Proving the ground-state spin of a seven-site cluster with 11 bonds as a hopping varies

The seven sites have one orbital each, and the 11 bonds are 1–2–3–4–5–6, 1–5, 1–6, 3–5, 3–6, 3–7 and 5–7. The Hamiltonian is H = −t Σ hᵢⱼ + Σ εᵢnᵢ + U Σ nᵢ↑nᵢ↓, where hᵢⱼ = Σσ (c†ᵢσ cⱼσ + h.c.) hops along a bond. Here t = 1 and U = 8, so energies are in units of t. The site energy εᵢ is −3 on site 6, and 0 elsewhere.

Let H(λ) be this Hamiltonian with the hopping on 5–6 multiplied by λ. E(S) is the finite model's lowest energy with six electrons and total spin S. Which spin is lowest at each point of 1 ≤ λ ≤ 2.4?

Lower bounds are rounded down, intervals where the spin is proved are rounded inwards, and those that contain a crossing outwards. Percentages come from the printed intervals.

Values on a grid prove nothing in between, but each E is a minimum of functions linear in λ, and so is concave. It therefore lies above the chord through any two lower bounds, between their points, and below the straight line ⟨H(λ)⟩ of any one trial state, whose slope is that state's hopping energy on the scaled bonds per unit λ. The lower bounds below come from verified Cholesky factorizations (the numbers of multiplets are 490 for S = 0 and 588 for S = 1; 0.9 s in all), and the lines from the lowest state at each point, rounded upwards.

λ | E(0) ≥ | line above E(0) | E(1) ≥ | line above E(1) | other spins ≥
1 | −7.8596 | −7.2467 − 0.6127λ | −7.8831 | −7.2947 − 0.5882λ | −7.5020
1.3 | −8.0726 | −7.0258 − 0.8051λ | −8.0861 | −7.0927 − 0.764λ | −7.6776
1.5 | −8.2455 | −6.8622 − 0.9221λ | −8.2501 | −6.9367 − 0.8755λ | −7.8271
1.6 | −8.3404 | −6.7788 − 0.9759λ | −8.3404 | −6.855 − 0.9282λ | −7.9113
1.7 | −8.4406 | −6.6955 − 1.0264λ | −8.4357 | −6.772 − 0.9785λ | −8.0016
2 | −8.7690 | −6.4517 − 1.1585λ | −8.7502 | −6.5221 − 1.114λ | −8.3058
2.4 | −9.2613 | −6.1501 − 1.2962λ | −9.2263 | −6.2012 − 1.2603λ | −8.7768

The lines above E(0) from λ = 2 and 2.4 meet at λ ≈ 2.19027, at a height of −8.9891. The nearest rival chord, under E(1), is at −8.9767 there and clears both ends too, so S = 0 on that whole interval. Between λ = 1.3 and 1, the chord under E(0) minus the line −7.0927 − 0.764λ above E(1) goes from 0.0133 to −0.0029, which gives S = 1 from 1.3 down to 1.054. Between λ = 1.7 and 1.6, the chord under E(1) minus the line −6.6955 − 1.0264λ above E(0) goes from 0.00468 to −0.00266, which gives S = 0 from 1.7 down to 1.637. The points were chosen one at a time, each near the middle of a long stretch that was still open. Using every interval's chords and the lines from its two ends, they decide this much:

point added | proved | share of the range left open
1 and 2.4 | S = 1 on (1, 1.05); S = 0 on (2.3, 2.4) | 89%
1.5 | S = 1 on (1, 1.12) and (1.46, 1.51); S = 0 on (2.24, 2.4) | 76%
2 | S = 1 on (1, 1.12) and (1.46, 1.52); S = 0 on (1.89, 2.4) | 51%
1.7 | S = 1 on (1, 1.12) and (1.46, 1.54); S = 0 on (1.66, 2.4) | 33%
1.3 | S = 1 on (1, 1.54); S = 0 on (1.66, 2.4) | 8.6%
1.6 | S = 1 on (1, 1.586); S = 0 on (1.607, 2.4) | 1.5%

The triplet and the singlet cross somewhere in 1.586 ≤ λ ≤ 1.607. At λ = 1.6 their lines' slopes are −0.9282 and −0.9759, so raising λ favours the singlet.